Ground state of 10 particles with the logarithmic repulsion −ln r in a 2D harmonic trap

10 identical classical particles move in 2 dimensions, each with the energy U = ρ²/2 at distance ρ from the centre. Each of the 45 pairs adds v = −ln r, with r the straight-line distance. Enclose the lowest energy E₀ over all configurations.

Bounds, including the cost of any other n, are rounded outwards (lower ones down, upper ones up). Gaps come from the printed bounds.

The tangent in r² at r = 3.17 gives v ≥ −0.65374 − 0.049757r² (rounded outwards). As Σ_pairs r² ≤ 10 Σρ², each particle is left with U − 0.49757ρ² ≥ 0, and E₀ ≥ −29.42. A regular 10-gon at ρ = 2.12 has the distances 1.31, 2.492, 3.43, 4.032, 4.24. Unrounded, they give v = −0.27020, −0.91317, −1.2326, −1.3944, −1.4446, with U = 2.2472, so E₀ ≤ −22.854.

The best of 600 numerical descents (2 mirror lines), with its particles grouped by ρ, and with distances and energies from the unrounded positions:
particles | ρ | azimuths φ (°) | nearest r | ΣU | Σv within
2 | 0.75 | 69 249 | 1.5 | 0.5628 | −0.4058
8 | 2.27 to 2.41 | 0 45 93 137 180 225 273 317 | 1.65 to 1.75 | 21.9372 | −32.1264
Pairs between rows add −13.6640. The total, verified and rounded up, gives E₀ ≤ −23.6962.

Let K(x, x′) = Σ_m K_m(ρ, ρ′) cos m(φ − φ′). If each K_m is a positive semidefinite form in a few functions of ρ, then Σ_ij K, with i = j included, is a sum of squares. Subtracting it and sharing the one-body terms among the pairs gives E₀ ≥ 45 min [v − 2K(x, x′) + W(x) + W(x′)] with W = [U − K(x, x)]/9. With functions adapted to the trial configuration above, a semidefinite program picks K at sampled positions, and the minimum is then bounded rigorously on small cells, and far out by the growth of U. Its dual, the relaxed optimum, is a pair distribution that no configuration need have. The table gives its (uncertified) particle count and mean ρ in zones cut midway between the rows above. Gaps are relative to 10a|v′(a)| = 10.0, with a = 1.65 the median nearest distance.
functions for m = 0, 1, … | relaxed optimum | lower bound | gap | seconds
3 1 1 | 0.36 at 0.27, 9.64 at 2.12 | −25.66 | 20% | 4.5
3 2 1 1 1 | 1.42 at 0.95, 8.58 at 2.17 | −24.119 | 4.2% | 4.9
5 3 2 2 2 1 1 | 1.72 at 0.68, 8.28 at 2.29 | −23.7561 | 0.60% | 6.8
6 4 4 3 3 3 2 2 1 1 1 | 1.99 at 0.75, 8.01 at 2.34 | −23.7000 | 0.038% | 6.5
8 6 6 5 5 4 4 3 3 3 2 2 2 1 1 | 2 at 0.75, 8 at 2.34 | −23.6988 | 0.026% | 8.8

A harmonic costs nothing on a thin ring where its own sum vanishes. On the trial's largest row, the unrounded angles give Σ_ij cos m(φ − φ′) = 0, 0.08, 0, 0.01, 0, 0.65, 0, 61.53, 0, 2.01, 0, 0.12, 0, 3.21 for m = 1 to 14. Most of the best kernel's gap of 0.0026 is lost in passing from sampled positions to whole cells.

The number n of particles with ρ < 1.5 is 2 in the trial and 2 in the best kernel's relaxed optimum. Once n is fixed, pairs with two, one or no particles there can have separate minima. For n = 2 a new kernel gives 1 × (−0.5344312) + 16 × (−0.525419) + 28 × (−0.527016) ≥ −23.6976. One more kernel is made for n = 0 to 1 together and one for n = 3 to 10 together (32 s in all), and each n takes the best bound from any kernel, the earlier ones included:
n | E, at least
0 | −23.5062
1 | −23.6219
2 | −23.6976
3 | −23.6332
4 | −23.5458
5 to 10 | −23.4589
Every ground state thus has n = 2, and any other n costs at least 0.063 more. In all, −23.6976 ≤ E₀ ≤ −23.6962, a gap of 0.014% against the tangent's 57%.